Is there a complete gap above band 2 of a rectangular lattice with plane group p2mg?

An atom in the infinite continuum has H = −∇² + V with

V = −2 cos y + 1.5 sin x sin 2y.

The coordinates are the phases bᵢ·r of the cell's reciprocal basis, so ∇² = ∂x² + 0.5∂y², with energies in units of ħ²b₁²/2m. Reciprocal vectors G = (h, j) have integer entries, and |G|² = h² + 0.5j². Bound Δ = min E₃(k) − max E₂(k), over the whole Brillouin zone of the primitive cell.

Bounds are rounded outwards (lower ones down, upper ones up), and squared distances are rounded up. Percentages and bounds on Δ come from the printed numbers, unless marked “before rounding” or “by slope”.

Term by term V ≥ −(2×1 + 1.5×1) = −3.5, and subdividing the cell proves V ≥ v = −3.05. Treated as separate oscillators (uncertified), the wells give Δ ≈ 1.7.

well at (in units of π) | per primitive cell | V | curvatures κ | quanta √(2κ) | lowest level
(3/2, 0.19) | 2 | −3.05 | 1.39, 3.61 | 1.67, 2.69 | −0.87
(1/2, 0.65) | 2 | −0.31 | 1.21, 1.96 | 1.56, 1.98 | 1.46

Symmetry and time reversal leave 1/4 of the zone, a quadrilateral with corners Γ = (0, 0), Y = (0, 1/2), X = (1/2, 0) and S = (1/2, 1/2), where |k|² ≤ 3/8. Plane waves up to a cutoff give upper bounds. On the rest H(k) ≥ d(G) = (|G| − |k|max)² − 3.05. If every d exceeds 0.2, subtracting Σ V|G⟩⟨G|V/(d − 0.2) over them (Schur) gives a lower matrix, whose levels below 0.2 are lower bounds at every k. Where a coarse search puts the edges, the two matrices give:

G² up to | waves | least d | E₂ at Γ | E₃ at Γ
2 | 11 | (√3 − 0.612)² − 3.05 ≈ −1.8 | ≤ −0.687, no lower bound | ≤ −0.186, no lower bound
5.5 | 27 | (√6 − 0.612)² − 3.05 ≈ 0.3 | [−6.979, −0.846] | [−3.880, −0.337]
11 | 51 | (√12 − 0.612)² − 3.05 ≈ 5.1 | [−0.8837, −0.8805] | [−0.3820, −0.3789]
22 | 101 | (√24 − 0.612)² − 3.05 ≈ 15.3 | [−0.881811, −0.881807] | [−0.380138, −0.380136]

With 101 waves, the symmetry points and corners show that Δ ≤ −0.38 + 0.882 = 0.502:

k | levels for V = 0 | lower bands, roughly | E₂ | E₃
Γ | 0, 1/2 (×2) | −1.51 | [−0.882, −0.881] | [−0.381, −0.380]
Y | 1/8 (×2), 9/8 (×6) | −1.51 | [−0.883, −0.882] | [−0.380, −0.379]
X | 1/4 (×2), 3/4 (×4) | −1.30 | [−1.298, −1.297] | [0.057, 0.058]
S | 3/8 (×4) | −1.30 | [−1.298, −1.297] | [0.054, 0.055]

In between, use that H(k) − |k|² is affine in k. Cut the domain into six cells and freeze the two lowest states of each centre. Their top Ritz value is at least E₂ and convex in k, so the corners prove E₂ ≤ −0.788:

corners | top Ritz value there
Γ, Y, (1/4, 1/4) | −0.812, −0.812, −0.981
Γ, (1/4, 0), (1/4, 1/4) | −0.788, −1.040, −1.027
(1/4, 0), X, (1/4, 1/4) | −1.047, −1.273, −1.036
(1/4, 1/4), Y, (1/4, 1/2) | −1.027, −0.788, −1.040
(1/4, 1/4), (1/4, 1/2), S | −1.036, −1.047, −1.273
(1/4, 1/4), X, S | −1.039, −1.250, −1.250

For E₃, cut the domain afresh, and in each cell add to the lower matrix a large multiple of the projector on the centre's two lowest states. That has rank two, so the least eigenvalue μ is still at most E₃. For any point c, μ − |k − c|² is concave in k, so its least value at the corners bounds the whole cell. With rounded entries this gives E₃ ≥ −0.466:

corners | μ there | c | squared distance to c | least difference
Γ, Y, (1/4, 1/4) | −0.412, −0.411, −0.286 | (0, 0.25) | 0.032, 0.032, 0.063 | −0.444
Γ, (1/4, 0), (1/4, 1/4) | −0.466, −0.225, −0.229 | Γ | 0, 0.063, 0.094 | −0.466
(1/4, 0), X, (1/4, 1/4) | −0.219, 0.035, −0.224 | (0.25, 0.14) | 0.010, 0.073, 0.007 | −0.231
(1/4, 1/4), Y, (1/4, 1/2) | −0.230, −0.466, −0.227 | Y | 0.094, 0, 0.063 | −0.466
(1/4, 1/4), (1/4, 1/2), S | −0.224, −0.220, 0.032 | (0.25, 0.36) | 0.007, 0.010, 0.073 | −0.231
(1/4, 1/4), X, S | −0.229, 0.021, 0.017 | (1/4, 1/4) | 0, 0.094, 0.094 | −0.229

Conversely, E₂ ≥ −0.881811 at Γ and E₃ ≤ −0.380136 there too, so Δ ≤ 0.501675. The slack is the distance to that, as a share of its size. Now bisect the worst cell repeatedly, each half keeping its parent's bound if that is better. Here the corner values and distances aren't rounded. For comparison, the last column uses only that √(E + 3.05) has slope at most 1 in k, with at least as many cells.

cells | max E₂ ≤ | min E₃ ≥ | Δ ≥ | slack | time | Δ ≥, by slope
2 + 2 | −0.680 | −0.547 | 0.133 | 73% | 18 ms | −1.510
6 + 6 | −0.788 | −0.466 | 0.322 | 36% | 71 ms | −0.660
24 + 24 | −0.863 | −0.397 | 0.466 | 7.1% | 0.3 s | 0.005
100 + 100 | −0.8807 | −0.3813 | 0.4994 | 0.45% | 1.4 s | 0.309
400 + 400 | −0.881796 | −0.380160 | 0.501636 | 0.0078% | 5.5 s | 0.433

So 0.501636 ≤ Δ ≤ 0.501675, and the gap is complete. Before rounding, the cutoff's uncertainty in the two levels behind the upper bound makes up 9.7% of this interval. The cells that could still hold the edges are too spread out to locate them. The oscillator estimate is about 3.4 times the gap.

The same proof at other depths gives:

V scaled by | max E₂ | min E₃ | Δ
0.25 | [0.428, 0.429] | [0.391, 0.395] | [−0.038, −0.033]
0.5 | [0.120, 0.121] | [0.346, 0.348] | [0.225, 0.228]
0.75 | [−0.354, −0.351] | [0.045, 0.048] | [0.396, 0.402]
1 | [−0.881811, −0.881796] | [−0.380160, −0.380136] | [0.501636, 0.501675]

The gap opens between 0.25 and 0.5 times this depth.